Band minimum with Rashba spin–orbit coupling and a Zeeman term, in an oblique lattice with plane group p2

A spin-½ particle in the infinite plane has H = p² + 0.5 p₁σy − 0.5 p₂σx + 0.05 σz + V, where p₁ and p₂ are the components of −i∇ along ∇x and across it (on the side of ∇y), and

V = 0.4 C₁ + 0.5 C₂
C₁ = cos y
C₂ = cos(x + y)

The coordinates are the phases bᵢ·r of the cell's reciprocal basis, so ∇² = ∂x² + 0.5∂x∂y + 1.25∂y², with energies in units of ħ²b₁²/2m. Reciprocal vectors G = (h, j) have integer entries, and |G|² = h² + 0.5hj + 1.25j². Bound its least energy E₁ over all Bloch vectors. Γ is the point k = 0.

Bounds are rounded outwards (lower ones down, upper ones up), and squared distances are rounded up. Percentages come from the printed numbers.

Term by term, V ≥ v = −(0.4×1 + 0.5×1) = −0.9. First bound E₀, the least energy of p² + V, whose eigenfunction is positive and so fully symmetric.

function | t = p² | mean square
f₁ = 1 | 0 | 1
f₂ = cos x | 1 | 1/2
f₃ = cos y | 1.25 | 1/2
f₄ = cos(x + y) | 2.75 | 1/2
f₅ = cos 2y | 5 | 1/2
f₆ = cos(x + 2y) | 7 | 1/2

C₁f₁ = f₃
C₂f₁ = f₄
Vf₁ = 0.4 f₃ + 0.5 f₄
C₁f₃ = (1/2) f₁ + (1/2) f₅
C₂f₃ = (1/2) f₂ + (1/2) f₆
Vf₃ = 0.2 f₁ + 0.25 f₂ + 0.2 f₅ + 0.25 f₆

Orthogonal to f₁ and f₃, p² + V ≥ t + v ≥ 1 − 0.9 = 0.1. So E = −0.136 is a lower bound if the Schur complement of p² + V − E on f₁ and f₃ is nonnegative. Each other function lowers that by at most the product of its couplings over t + v − E, which leaves [[a, b], [b, c]], with
a = 0.136 − 0.125/1.986 ≥ 0.073
c = 0.693 − 0.03125/0.236 − 0.02/4.236 − 0.03125/6.236 ≥ 0.5508
b = 0.2
As a > 0 and ac ≥ b², E₀ ≥ −0.136. From above, f₁ + u f₃ has energy (0.4 u + 0.625 u²)/(1 + 0.5 u²), and u = −0.31 gives E₀ ≤ −0.061. More functions give −0.10980 ≤ E₀ ≤ −0.10979.

Without V the least energy is min [p² − √(0.25 p² + 0.0025)] = −0.0725, so E₁ ≥ −0.9725. Multiplying the minimizing spinor plane wave by that eigenfunction gives E₁ ≤ E₀ − 0.0725 ≤ −0.1822. Completing squares, H = (p₁ + 0.25σy)² + (p₂ − 0.25σx)² − 0.125 + 0.05σz + V. A gauge field, even a matrix one, can't bring the kinetic energy below that of the spinor's modulus, so this diamagnetic inequality gives E₁ ≥ E₀ − 0.125 − 0.05 ≥ −0.2848. Or give a share s of p² to the spin terms and the rest to V, and add the two parts' least energies. These rows include the best of s = 0.1, 0.2, …, 0.9:

s | spin part ≥ | lattice part ≥ | E₁ ≥
0.2 | −0.3145 | −0.1371 | −0.4516
0.4 | −0.1603 | −0.1812 | −0.3415
0.6 | −0.1102 | −0.2602 | −0.3704

V's symmetries, with the spin turned to match, leave 1/2 of the zone, a polygon with corners (5/38, −10/19), (−5/38, 10/19), (23/38, −8/19), (15/38, 8/19) and (15/38, −11/19). Keep 82 spinor waves, and use H ≥ p² − 0.5 |p| − 0.95 on the rest, with |p| ≥ |G| − max |k|, in a Schur complement at energy 0.5, to get a lower matrix. Cut the domain into cells, and let μ be the lower matrix's least eigenvalue at k, which is at most the lowest band there. For any point c, μ − |k − c|² is concave in k, so its least value at the corners bounds the whole cell. With rounded entries, eight triangles give E₁ ≥ −0.2632:

corners | μ there | c | squared distance to c | least difference
(0, 0), (−5/38, 10/19), (15/76, 4/19) | −0.1785, −0.1445, −0.1861 | (−0.05, 0.24) | 0.0685, 0.0975, 0.0587 | −0.2470
(5/38, −10/19), (0, 0), (5/19, −1/19) | −0.1445, −0.1785, −0.1961 | (0.17, −0.24) | 0.1095, 0.0805, 0.0613 | −0.2590
(5/38, −10/19), (23/38, −8/19), (5/19, −1/19) | −0.1445, −0.1079, −0.1961 | (0.22, −0.26) | 0.1083, 0.1499, 0.0601 | −0.2578
(5/38, −10/19), (23/38, −8/19), (15/38, −11/19) | −0.1445, −0.1079, −0.1079 | (0.34, −0.48) | 0.0510, 0.0826, 0.0126 | −0.1955
(15/76, 4/19), (−5/38, 10/19), (15/38, 8/19) | −0.1861, −0.1445, −0.1079 | (0.09, 0.35) | 0.0284, 0.0685, 0.1101 | −0.2180
(5/19, −1/19), (0, 0), (15/38, 8/19) | −0.1961, −0.1785, −0.1079 | (0.17, 0.18) | 0.0655, 0.0847, 0.1503 | −0.2632
(5/19, −1/19), (1/2, 0), (15/38, 8/19) | −0.1961, −0.1460, −0.1079 | (0.31, 0.12) | 0.0435, 0.0427, 0.1333 | −0.2412
(5/19, −1/19), (23/38, −8/19), (1/2, 0) | −0.1961, −0.1079, −0.1460 | (0.37, −0.16) | 0.0201, 0.1099, 0.0593 | −0.2178

Ritz's value at about (0.225, −0.090), found by the bisection below, gives E₁ ≤ −0.197089. The slack is the distance to the best upper bound, as a share of E₀ − E₁ ≈ 0.0873. Now bisect the worst cell repeatedly, each half keeping its parent's bound if that is better. Here the corner values and distances aren't rounded.

method | E₁ ≥ | slack | time
diamagnetic | −0.2848 | 100% | –
sharing, s = 0.4 | −0.3415 | 165% | –
three triangles | −0.4824 | 327% | 23 ms
eight triangles | −0.2611 | 73% | 89 ms
30 triangles | −0.2056 | 9.7% | 0.4 s
120 triangles | −0.197141 | 0.060% | 1.6 s
500 triangles | −0.197093 | 0.0046% | 6.9 s

So −0.197093 ≤ E₁ ≤ −0.197089. At Γ the band is at least −0.1785, so the minimum isn't there. The spin terms gain between 1.20 and 1.21 times what they do without V. At other couplings:

spin–orbit terms times | E₀ − E₁ | without V | a near-best k
0.5 | [0.0541, 0.0542] | 0.0500 | (0, 0)
1 | [0.0872, 0.0874] | 0.0725 | (0.22, −0.09)
1.5 | [0.1786, 0.1788] | 0.1451 | (0.32, −0.26)